Ground-state bootstrap of a Kerr oscillator with one-photon driving

A bosonic mode a has, with no cut-off on the number of quanta,
  H = a†²a² − a†a − 0.5(a† + a) + 0.25(a†²a + a†a²) + 0.25(a†³a + a†a³).
Bound its lowest eigenvalue E₀ on both sides.

Bounds, including derived ones, are rounded outwards (lower ones down, upper ones up). Widths and growth factors come from the printed numbers.

Means are taken in a ground state, averaged over complex conjugation, so they are real. The equation of motion is
  [a, H] = 0.75a†²a + 2a†a² + 0.25a³ + 0.5a†a + 0.25a² − a − 0.5
For y(m, n) = ⟨a†ᵐaⁿ⟩, stationarity is the recursion
  0.25(m − 3n) y(m + 2, n) + 2(m − n) y(m + 1, n + 1) + 0.25(3m − n) y(m, n + 2) + 0.25(m − 2n) y(m + 1, n) + 0.25(2m − n) y(m, n + 1) − 0.75n(n − 1) y(m + 1, n − 1) + (m − n)(m + n − 2) y(m, n) + 0.75m(m − 1) y(m − 1, n + 1) − 0.25n(n − 3) y(m, n − 1) + 0.25m(m − 3) y(m − 1, n) − 0.25n(n − 2)(n − 1) y(m, n − 2) + 0.25m(m − 2)(m − 1) y(m − 2, n) = 0
Some of its first cases, as ⟨[O, H]⟩ = 0, are
  O = a: 0.25⟨a³⟩ + 2.75⟨a†a²⟩ + 0.25⟨a²⟩ + 0.5⟨a†a⟩ − ⟨a⟩ − 0.5 = 0
  O = a²: 0.5⟨a⁴⟩ + 4⟨a†a³⟩ + 1.5⟨a†²a²⟩ + 0.5⟨a³⟩ + ⟨a†a²⟩ + 1.5⟨a†a⟩ − 0.5⟨a⟩ = 0
  O = a†a²: −0.25⟨a†a⁴⟩ + 3.25⟨a†²a³⟩ + 0.75⟨a†²a²⟩ + 2.5⟨a†a²⟩ + 0.5⟨a²⟩ − 0.5⟨a†a⟩ = 0
  O = a³: 0.75⟨a⁵⟩ + 6⟨a†a⁴⟩ + 2.25⟨a†²a³⟩ + 0.75⟨a⁴⟩ + 1.5⟨a†a³⟩ + 3⟨a³⟩ + 4.5⟨a†a²⟩ + 1.5⟨a⟩ = 0
No operator lowers the ground energy, so ⟨O†[H, O]⟩ ≥ 0:
  O = a: −⟨a†a³⟩ − 2⟨a†²a²⟩ − 0.75⟨a†a²⟩ + ⟨a†a⟩ + 0.5⟨a⟩ ≥ 0
  O = a†: ⟨a†a³⟩ + 2⟨a†²a²⟩ + 0.75⟨a†a²⟩ + 1.5⟨a²⟩ + 3⟨a†a⟩ + 0.5⟨a⟩ − 1 ≥ 0
  O = a†a: −⟨a†a³⟩ − 0.25⟨a†a²⟩ + 0.5⟨a⟩ ≥ 0
  O = a²: −2⟨a†²a⁴⟩ − 4⟨a†³a³⟩ − 1.5⟨a†²a³⟩ − 1.5⟨a†a³⟩ + 0.5⟨a†a²⟩ ≥ 0
  O = a†²: 2⟨a†²a⁴⟩ + 4⟨a†³a³⟩ + 1.5⟨a†²a³⟩ + 11.5⟨a†a³⟩ + 24⟨a†²a²⟩ + 6.5⟨a†a²⟩ + 12⟨a²⟩ + 24⟨a†a⟩ + 4⟨a⟩ ≥ 0

For a short certificate, H equals −1.63 + v†Gv, where the positive pivots of G's Gaussian elimination show that it is a sum of squares:
  v = (a², a†a, a, a†, 1), G = [0.345, 0.25, −0.0503, 0, −0.054; 0.25, 0.655, 0.1913, 0.109, −0.902; −0.0503, 0.1913, 0.1215, 0.054, −0.409; 0, 0.109, 0.054, 0.0275, −0.2; −0.054, −0.902, −0.409, −0.2, 1.6025], pivots ≈ 0.35, 0.47, 0.0047, 0.0019, 0.021
So E₀ ≥ −1.63.

By themselves, squares O†O with O above degree 2 add nothing, since their leading terms can't cancel. They count in the rows that impose both ⟨O†O⟩ ≥ 0 and ⟨O†[H, O]⟩ ≥ 0. The table has the least and greatest ⟨H⟩ that the constraints allow, for all O up to a degree, from exactly checked semidefinite duals. The width between them is relative to 0.731, the best upper bound's gain over the best coherent state, whose energy is about −0.667.

constraints | free moments | lower | upper | width | seconds
squares only | 8 | −1.454 | none | — | 0.01
both, degree 2 | 9 | −1.454 | −0.027 | 2.0 | 0.03
both, degree 3 | 12 | −1.4033 | −1.219 | 0.25 | 0.06
both, degree 4 | 15 | −1.397537236 | −1.39753685 | 5.3×10⁻⁷ | 0.1

A trial state with 70 oscillator states gives E₀ ≤ −1.397537235. With constraints left out at degree 3, each bound's distance from the opposite end of the best interval, [−1.397537236, −1.397537235], grows by the factor in brackets:

restriction | lower | upper
O above degree 2 only annihilates | −1.414 (×2.9) | −0.656 (×4.2)
O above degree 2 has at most one creation operator | −1.413 (×2.7) | −0.722 (×3.8)
⟨O†[H, O]⟩ ≥ 0 only to degree 2, stationarity kept | −1.4034 (×1.0) | −0.976 (×2.4)
⟨O†O⟩ only to degree 2 | −1.450 (×9.1) | −0.746 (×3.6)

With ⟨H⟩ at most the trial state's energy, the constraints bound other means, beside uncertified values.

mean of | certified at degree 3 | an optimum with squares only
a†a | [1.045, 1.139] | 1.20
a†²a² | [0.37, 0.52] | 0.64
a† + a | [1.09, 1.22] | 1.11
a†² + a² | [−0.630, −0.532] | −0.76

The best coherent state, rounded to a = 0.7, gives E₀ ≤ −0.658. On the Fock states |0⟩, |1⟩, |2⟩, |3⟩, |4⟩,
  H = [0, −0.5, 0, 0, 0; −0.5, −1, −0.25√2, 0.25√6, 0; 0, −0.25√2, 0, 0, √3; 0, 0.25√6, 0, 3, 0.5; 0, 0, √3, 0.5, 8],
and the vector (0.36, 1, 0.32, −0.13, −0.05) gives E₀ ≤ −1.377. The ratio ⟨a†²a²⟩/⟨a†a⟩² is in [0.28, 0.48], so the number distribution is narrower than Poisson's.